Li₂⁵⁺ at a bond length of 0.2, lowest σu state: bounding the mean inverse distance from a nucleus from both sides by a moment bootstrap

An electron moves around two fixed nuclei on the z axis: A, of charge 3, at z = −0.1, and B, of charge 3, at z = 0.1. Its distances are a from A and b from B. E is the lowest level with angular momentum 0 about the z axis that is odd in z. In atomic units, without the constant Coulomb energy between A and B,
  H = −∇²/2 + V, with V = −3/a − 3/b.
Take it as known from a trial state that E ≤ −4.71879. The trial state's other means are not bounds, however. The task is to bound the mean inverse distance from a nucleus in the exact state, without a basis set.

The configurations are |a − b| ≤ 0.2 ≤ a + b. Let c = (a² + b² − 0.04)/(2ab), the cosine of the angle between the directions to A and B. Also z = (a² − b²)/0.4. The lowest state is unique and has no nodes beyond those that its symmetry forces, so it is χ times a function of a and b that is symmetric in a and b, where χ = z. As ∇²χ = 0, ∇²(χf) = χΔf, where Δf = ∇²f + 2∇χ·∇f/χ. Then
  |∇a|² = 1, |∇b|² = 1, ∇a·∇b = c, Δa = 1/(5az) + 4/a, Δb = 4/b − 1/(5bz).
The quantity to bound is the mean of O = 1/(2a) + 1/(2b). In the trial state, which comes from a large variational calculation, this mean is about 1.65 (computed).

Let ψ be the lowest state, ⟨X⟩ the mean of X with weight |ψ|², and g = ∇ ln(ψ/χ). For any function f, ⟨f(H − E)⟩ = 0, which after integrating by parts reads
  ⟨f|g|²/2 + f(V − E) − Δf/4⟩ = 0.
For any vector field Y, integrating by parts gives
  ⟨Y·g + div Y/2⟩ = 0,
where div includes the weight |χ|², so that div(h∇v) = ∇h·∇v + hΔv. Here Y and ∇f must stay bounded near the charges, have no jumps, and grow at most like a power, so that no boundary term is left. The bootstrap keeps a few of these identities, forgets that they come from a wave function, and allows any probability distribution of the configuration and of g that satisfies them. The bound is the most extreme mean of any allowed distribution. An identity that this distribution already satisfies can't improve it alone. One that it violates may not either, if other distributions tie with it. To prove a bound, add the identities with multipliers, so that f and Y become sums. Completing the square in g gives
  ⟨f(V − E) − Δf/4 + div Y/2 − |Y|²/(2f)⟩ ≤ 0, provided that f ≥ 0.
As f ≥ 0, this stays true with E raised to −4.71879. Call the function in these brackets U. Then if O + U ≥ C everywhere, ⟨O⟩ ≥ C, and if O − U ≤ C everywhere, ⟨O⟩ ≤ C. “Proved” means that this was verified rigorously for all configurations by Bernstein subdivision. Proved bounds are rounded outwards. Limits are for ε → 0⁺, and a vanishing probability can still add to a mean that is large there. The distributions are rounded, so they meet even the kept identities only to within about 3% of their terms.

Each round scans a list of 16 simple identities for single additions, taking each f with its matching Y. It also looks for groups, by adding all the identities up to some degree and, if they gain, dropping the least useful in turn. It sets aside additions that gain too little, are numerically doubtful, or would bring more than 6 new identities or 14 in all. Of the rest it keeps the one with the largest estimate of ln(old gap/new gap)/(n + 1), even if another has a better bound. Here n is the number of identities added, and the gap is to the trial state's mean of O. Any other additions shown are picked afterwards, and only if their bounds are worse and don't nearly tie. The tests on the distributions also come afterwards, and play no part in the choice.

First the lower bound. Start with (1) and (2):
  (1) f = 1: ⟨|g|²⟩/2 − 3⟨1/a⟩ − 3⟨1/b⟩ − E = 0.
  (2) Y = ∇a + ∇b: ⟨∇a·g⟩ + ⟨∇b·g⟩ + ⟨1/(az)⟩/10 − ⟨1/(bz)⟩/10 + 2⟨1/a⟩ + 2⟨1/b⟩ = 0.
With f = 0.19 and Y = 0.08∇a + 0.08∇b, ⟨O⟩ ≥ 0.82 is proved.
The allowed distribution with the smallest ⟨O⟩ is about this one (computed), which no wave function has:
  probability 1 at a = 1/ε + 0.2, b = 1/ε (far away, on the axis, on the side of B), with g = −0.421∇a − 0.421∇b
  probability 1.7ε at a = 0.2 + ε, b = ε (at B), with g = −0.421∇a − 0.421∇b

Round 1. Some of the candidate identities, tested on this distribution with E = −4.71879:
  (3) f = a + b: ⟨(a + b)|g|²⟩/2 − ⟨1/(az)⟩/20 + ⟨1/(bz)⟩/20 − ⟨1/a⟩ − ⟨1/b⟩ − 6 − 3⟨a/b⟩ − 3⟨b/a⟩ − E⟨a + b⟩ = 0.
    Here the left side tends to +∞.
  (4) Y = a∇b + b∇a: ⟨b∇a·g⟩ + ⟨a∇b·g⟩ − ⟨a/(bz)⟩/10 + ⟨b/(az)⟩/10 + 2⟨a/b⟩ + 2⟨b/a⟩ + ⟨c⟩ = 0.
    Here the left side tends to −∞.
  (5) Y = a∇a + b∇b: ⟨a∇a·g⟩ + ⟨b∇b·g⟩ + 5 = 0.
    Here the left side tends to −∞.
  (6) f = a³ + b³: ⟨(a³ + b³)|g|²⟩/2 − 3⟨a/z⟩/20 + 3⟨b/z⟩/20 − 9⟨a⟩/2 − 9⟨b⟩/2 − 3⟨a³/b⟩ − 3⟨a²⟩ − 3⟨b³/a⟩ − 3⟨b²⟩ − E⟨a³ + b³⟩ = 0.
    Here the left side tends to +∞.
  (7) Y = a³∇b + b³∇a: ⟨b³∇a·g⟩ + ⟨a³∇b·g⟩ − ⟨a³/(bz)⟩/10 + ⟨b³/(az)⟩/10 + 2⟨a³/b⟩ + 2⟨b³/a⟩ + 3⟨a²c⟩/2 + 3⟨b²c⟩/2 = 0.
    Here the left side tends to −∞.
  (8) Y = a³∇a + b³∇b: ⟨a³∇a·g⟩ + ⟨b³∇b·g⟩ + ⟨a²/z⟩/10 − ⟨b²/z⟩/10 + 7⟨a²⟩/2 + 7⟨b²⟩/2 = 0.
    Here the left side tends to −∞.
  (9) f = ab: ⟨ab|g|²⟩/2 + ⟨a/(bz)⟩/20 − ⟨b/(az)⟩/20 − ⟨a/b⟩ − ⟨b/a⟩ − 3⟨a⟩ − 3⟨b⟩ − ⟨c⟩/2 − E⟨ab⟩ = 0.
    Here the left side tends to +∞.
  (10) Y = ab∇a + ab∇b: ⟨ab∇a·g⟩ + ⟨ab∇b·g⟩ − ⟨a/z⟩/10 + ⟨b/z⟩/10 + ⟨a(5 + c)⟩/2 + ⟨b(5 + c)⟩/2 = 0.
    Here the left side tends to −∞.
Adding identities to those kept so far would give (computed):
  (3), (4) and (5): ⟨O⟩ ≥ 1.62
  (6), (7) and (8): ⟨O⟩ ≥ 1.25
  (9) and (10): ⟨O⟩ ≥ 1.37
Keep (3), (4) and (5). Leaving one of them out would give, for example (computed):
  (3) and (4) alone: ⟨O⟩ ≥ 1.50
  (3) and (5) alone: ⟨O⟩ ≥ 1.54
With f = −0.009 + 0.548a + 0.548b and Y = (0.03 + 0.86a + 0.82b)∇a + (0.03 + 0.82a + 0.86b)∇b, ⟨O⟩ ≥ 1.623 is proved.

Round 2. Some of the candidate identities:
  (11) f = a² + b²: ⟨(a² + b²)|g|²⟩/2 − 5 − 3⟨a²/b⟩ − 3⟨a⟩ − 3⟨b²/a⟩ − 3⟨b⟩ − E⟨a² + b²⟩ = 0.
  (12) Y = a²∇a + b²∇b: ⟨a²∇a·g⟩ + ⟨b²∇b·g⟩ + ⟨a/z⟩/10 − ⟨b/z⟩/10 + 3⟨a⟩ + 3⟨b⟩ = 0.
  (13) Y = a²∇b + b²∇a: ⟨b²∇a·g⟩ + ⟨a²∇b·g⟩ − ⟨a²/(bz)⟩/10 + ⟨b²/(az)⟩/10 + 2⟨a²/b⟩ + 2⟨b²/a⟩ + ⟨ac⟩ + ⟨bc⟩ = 0.
Adding identities to those kept so far would give (computed):
  (11), (12) and (13): ⟨O⟩ ≥ 1.6396
  (9) and (10): no gain (meaning under about 1% of what is left to gain)
  (6), (7) and (8): ⟨O⟩ ≥ 1.6367
Keep (11), (12) and (13). Leaving one of them out would give, for example (computed):
  (11) and (12) alone: no gain
  (11) and (13) alone: ⟨O⟩ ≥ 1.6308
With f = 0.0173 + 0.573a + 0.573b and Y = (0.09 + 1.03a + 0.72b − 0.27a² + 0.27b²)∇a + (0.09 + 0.72a + 1.03b + 0.27a² − 0.27b²)∇b, ⟨O⟩ ≥ 1.6392 is proved.

Round 3. Adding identities to those kept so far would give (computed):
  (6), (7) and (8): ⟨O⟩ ≥ 1.6435
  (10): no gain
  (9) and (10): no gain
Keep (6), (7) and (8). Leaving one of them out would give, for example (computed):
  (6) and (7) alone: ⟨O⟩ ≥ 1.6433
With f = 0.04248 + 0.6514a + 0.6514b − 0.082a² − 0.082b² + 0.02a³ + 0.02b³ and Y = (0.189 + 1.036a + 0.823b − 0.38a² + 0.2b² + 0.04a³ + 0.01b³)∇a + (0.189 + 0.823a + 1.036b + 0.2a² − 0.38b² + 0.01a³ + 0.04b³)∇b, ⟨O⟩ ≥ 1.64344 is proved.
One more round was tried, but did not end in a better proved bound.

Now the upper bound. Start with (1) and (2).
With f = 0.166 and Y = ∇a + ∇b, ⟨O⟩ ≤ 11.3 is proved.

Round 1. Some of the candidate identities:
  (14) f = a²b + ab²: ⟨(a²b + ab²)|g|²⟩/2 + ⟨a²/(bz)⟩/20 + ⟨a/z⟩/10 − ⟨b²/(az)⟩/20 − ⟨b/z⟩/10 − ⟨a²/b⟩ − 5⟨a⟩/2 − ⟨b²/a⟩ − 5⟨b⟩/2 − 3⟨a²⟩ − 6⟨ab⟩ − ⟨ac⟩ − 3⟨b²⟩ − ⟨bc⟩ − E⟨a²b + ab²⟩ = 0.
  (15) Y = a²b∇b + ab²∇a: ⟨ab²∇a·g⟩ + ⟨a²b∇b·g⟩ − ⟨a²/z⟩/10 + ⟨b²/z⟩/10 + 5⟨a²⟩/2 + 5⟨b²⟩/2 + 2⟨abc⟩ = 0.
  (16) Y = a²b∇a + ab²∇b: ⟨a²b∇a·g⟩ + ⟨ab²∇b·g⟩ + 6⟨ab⟩ + ⟨a²c⟩/2 + ⟨b²c⟩/2 = 0.
Adding identities to those kept so far would give (computed):
  (3): ⟨O⟩ ≤ 3.7
  (14), (15) and (16): ⟨O⟩ ≤ 5.3
  (11), (12) and (13): ⟨O⟩ ≤ 4.2
Keep (3). With f = 0.19 + 0.3a + 0.3b and Y = 1.4∇a + 1.4∇b, ⟨O⟩ ≤ 3.8 is proved.
The allowed distribution with the largest ⟨O⟩ is about this one (computed), which no wave function has:
  probability 1 at a = 0.55, b = 0.35 (on the axis, on the side of B), with g = −3.04∇a − 3.04∇b
  probability 2.8ε at a = 0.2 + ε, b = ε (at B), with g = −5.6∇a − 5.6∇b

Round 2. Some of the candidate identities, tested on this distribution with E = −4.71879:
  (11) as above.
    Here the left side is 7.86 − 5.00 − 2.93 − 1.65 − 0.67 − 1.05 + 2.01 ≈ −1.43.
  (13) as above.
    Here the left side is −0.74 − 1.84 − 0.30 + 0.05 + 1.95 + 0.45 + 0.55 + 0.35 ≈ 0.47.
  (12) as above.
    Here the left side is −1.84 − 0.74 + 0.12 − 0.08 + 1.65 + 1.05 ≈ 0.16.
  (9) as above.
    Here the left side is 3.56 + 0.45 − 0.07 − 2.13 − 0.64 − 1.65 − 1.05 − 0.50 + 0.91 ≈ −1.12.
  (6) as above.
    Here the left side is 3.87 − 0.18 + 0.12 − 2.48 − 1.58 − 1.49 − 0.91 − 0.23 − 0.37 + 0.99 ≈ −2.26.
  (8) as above.
    Here the left side is −1.01 − 0.26 + 0.07 − 0.03 + 1.06 + 0.43 ≈ 0.26.
  (4) as above.
    Here the left side is −2.13 − 3.34 − 0.91 + 0.14 + 4.26 + 1.27 + 1.00 ≈ 0.29.
  (10) as above.
    Here the left side is −1.17 − 1.17 − 0.12 + 0.08 + 1.65 + 1.05 ≈ 0.32.
  (14) as above.
    Here the left side is 3.20 + 0.15 + 0.12 − 0.02 − 0.08 − 0.98 − 1.38 − 0.22 − 0.88 − 0.91 − 1.16 − 0.55 − 0.37 − 0.35 + 0.82 ≈ −2.61.
  (15) as above.
    Here the left side is −0.410 − 0.644 − 0.067 + 0.027 + 0.756 + 0.306 + 0.385 ≈ 0.353.
  (16) as above.
    Here the left side is −0.64 − 0.41 + 1.16 + 0.15 + 0.06 ≈ 0.32.
Adding identities to those kept so far would give (computed):
  (6), (8), (9), (11), (12) and (13): ⟨O⟩ ≤ 2.14
  (4): ⟨O⟩ ≤ 3.39
  (9) and (10): no gain
  (14), (15) and (16): ⟨O⟩ ≤ 3.62
  (11), (12) and (13): ⟨O⟩ ≤ 3.55
Keep (6), (8), (9), (11), (12) and (13). Leaving one of them out would give, for example (computed):
  (6), (9), (11), (12) and (13) alone: ⟨O⟩ ≤ 2.50
  (6), (8), (11), (12) and (13) alone: ⟨O⟩ ≤ 2.26
With f = 0.08 + 2.034a + 2.034b − 1.38a² − 4ab − 1.38b² + 1.4a³ + 1.4b³ and Y = (2.53 − 3.2a² − 2.06b² + 3a³)∇a + (2.53 − 2.06a² − 3.2b² + 3b³)∇b, ⟨O⟩ ≤ 2.16 is proved.
One more round was tried, but did not end in a better proved bound.

Together, 1.64344 ≤ ⟨O⟩ ≤ 2.16.